Beyond T2 with three-electron density matrices: purine (C₅H₄N₄), (6e, 6o)

The model geometry is planar Cs, with these bond lengths in Å: C1–N1 1.33; C1–N4 1.32; C2–N1 1.32; C2–C3 1.39; C3–N2 1.37; C3–C5 1.42; C4–N2 1.29; C4–N3 1.37; C5–N3 1.36; C5–N4 1.32; C1–H1 1.08; C2–H2 1.08; C4–H3 1.07; N3–H4 1.01. Angles: N3–C5–C3 106°, N4–C5–C3 125°, C2–C3–C5 116°, N2–C3–C5 109°, C1–N4–C5 113°, H4–N3–C5 126°, H2–C2–C3 123°, H3–C4–N3 122°, H1–C1–N4 116°. H is the Coulomb Hamiltonian of 6 electrons in the 6 natural orbitals of a ¹A′ CASSCF/6-31G solution, with 28 inner orbitals (24 a′, 4 a″) kept full. This finite model is defined by its integrals in double precision, and its lower bounds say nothing about the continuum.

Orbitals (Cs labels; main atomic weights):
1 (a′): σ(C3–C5); C3 2p 35%, C5 2p 27%, C5 2s 22%
2 (a′): σ(C5–N4); N4 2p 49%, C5 2p 36%
3 (a″): π(C5–N4, C1–N4); N4 2p 55%, C5 2p 28%
4 (a″): π*(C5–N4, C1–N4); N4 2p 37%, C5 2p 35%
5 (a′): σ*(C5–N4); N4 2p 30%, C5 2s 27%, C5 2p 24%
6 (a′): σ*(C3–C5); C5 2p 34%, C3 2p 29%, C3 2s 17%

The determinant Φ with occupations |222000⟩ lies at −409.2574 hartree. E is H's lowest singlet eigenvalue, in millihartree (mEh) from there, and −E will be called the correlation energy. How much of the gap that the two-electron conditions leave do the four three-electron conditions close, and which of them matter?

Energy bounds are rounded outwards (lower ones down, upper ones up). The gaps and percentages that follow come from the printed numbers.

⟨H⟩ is linear in the one- and two-electron density matrices (the moments), so its minimum under conditions that every state obeys is a lower bound, here certified in interval arithmetic. The minimizing moments are called the optimum. With annihilators a, occupations n = a†a and their total N, ⟨B†B⟩ ≥ 0 for any linear combination B of monomials aa (D), a†a† (Q) or a†a (G). For aaa (T1) or a†aa (T2), the three-electron terms cancel in ⟨B†B + BB†⟩ ≥ 0. The moments are spin-invariant, and obey the sum rules ⟨X(N − 6)⟩ = ⟨XS_z⟩ = 0 for X = 1 or a†a.

Full CI (95 ¹A′ functions) gives a state Ψ with the leading weights |222000⟩ 0.966, |220200⟩ 0.012, |211110⟩ 0.0089, |202020⟩ 0.0040, |022002⟩ 0.0034, |112002⟩ 0.0012. Ψ proves E ≤ −63.6613 and is numerically exact, so a lower bound's gap to that is its own slack. With two-electron moments alone:
conditions | E ≥ | gap | gap over −E | seconds
DQG | −66.88 | 3.2187 | 5.1% | 0.08
DQG+T1 | −64.460 | 0.7987 | 1.3% | 0.1
DQG+T1+T2 | −63.8087 | 0.1474 | 0.23% | 0.6

T1 and T2 each ask only that a sum of two squares be positive. With three-electron moments as further unknowns, each square can be held positive alone: ⟨B†B⟩ ≥ 0 for B of type aaa (D3) and a†a†a† (Q3), which add up to T1, and a†aa (E3) and a†a†a (F3), which add up to T2. The sum rules, now also with X = a†a†aa, tie the 20 electron triples to the 15 pairs. The unknowns grow from 204 to 1,579, and the new conditions are matrices of these sizes, by spatial symmetry.
operators | a′ | a″
D3, Q3, spin 1/2 | 36 | 34
D3, Q3, spin 3/2 | 8 | 12
E3, F3, spin 1/2 | 112 | 104
E3, F3, spin 3/2 | 44 | 46

Each line below adds some of them to DQG+T1+T2. An eigenvalue is the least value of a condition's mean square over B with coefficients of norm 1, and the last column has those below −10⁻⁵ of the conditions left out, at the optimum found. That optimum is uncertified. Its three-electron moments do not enter ⟨H⟩ and need not be unique, so one violated inequality can sometimes be mended at no cost, even where the whole condition cannot.
added | E ≥ | gap over −E | share of the DQG+T1+T2 gap closed | seconds | eigenvalues
D3 and Q3 | −63.8086 | 0.23% | 0.1% | 3.7 | E3 −0.00092, F3 −0.0010
E3 | −63.6684 | 0.011% | 95% | 4.8 | Q3 −0.00009, F3 −0.00014
F3 | −63.6693 | 0.013% | 95% | 4.9 | D3 −0.00019, E3 −0.00027
E3 and F3 | −63.6625 | 0.0019% | 99.2% | 6.0 | –
all four | −63.6624 | 0.0017% | 99.3% | 6.6 | –

With D3 and Q3, the optimum violates F3, for example on orbitals 1 [σ(C3–C5)], 2 [σ(C5–N4)], 5 [σ*(C5–N4)] and 6 [σ*(C3–C5)]. Take B₁ = a†₅↑a†₆↑a₂↓ and B₂ = a†₁↑a†₂↑a₂↓.
rounded mean of | Ψ | optimum
B₁†B₁ = n₂↓(1−n₅↑)(1−n₆↑) = n₂↓ − n₂↓n₅↑ − n₂↓n₆↑ + n₂↓n₅↑n₆↑ | 0.979240 | 0.979102
B₂†B₂ = (1−n₁↑)(1−n₂↑)n₂↓ | 0.000100 | 0.000053
B₁†B₂ = n₂↓a†₁↑a†₂↑a₆↑a₅↑ | −0.008536 | −0.008697
In the last column the cross term's size exceeds the Cauchy–Schwarz limit √(0.979102×0.000053) = 0.007204. For B = B₁ + 83B₂, ⟨B†B⟩ = 0.979102 + 6889×0.000053 − 166×0.008697 = −0.099483, against 0.251164 in Ψ. T2 lets this pass, because the optimum's ⟨BB†⟩ is about 32, which makes up for it. Imposing this 2×2 block alone gains next to nothing.

The optima can be compared with Ψ. In this selection, n with no arrow counts both spins, and S is an orbital's spin.
rounded mean of | Ψ | all four | DQG+T1+T2 | DQG
n₁ | 1.988 | 1.988 | 1.988 | 1.986
n₂ | 1.979 | 1.979 | 1.979 | 1.978
n₃ | 1.965 | 1.965 | 1.965 | 1.962
n₄ | 0.035 | 0.035 | 0.036 | 0.038
n₅ | 0.021 | 0.021 | 0.021 | 0.022
n₆ | 0.012 | 0.012 | 0.012 | 0.014
a†₄↑a†₄↓a₃↓a₃↑ | −0.111 | −0.111 | −0.111 | −0.115
a†₅↑a†₅↓a₂↓a₂↑ | −0.064 | −0.064 | −0.065 | −0.066
a†₆↑a†₆↓a₁↓a₁↑ | −0.059 | −0.059 | −0.059 | −0.062
S₃·S₄ | −0.006 | −0.006 | −0.006 | −0.006
S₂·S₅ | −0.006 | −0.006 | −0.006 | −0.006

So −63.6624 ≤ E ≤ −63.6613. The three-electron conditions divide the gap by about 0.1474/0.0011 = 134, for 11 times the run time.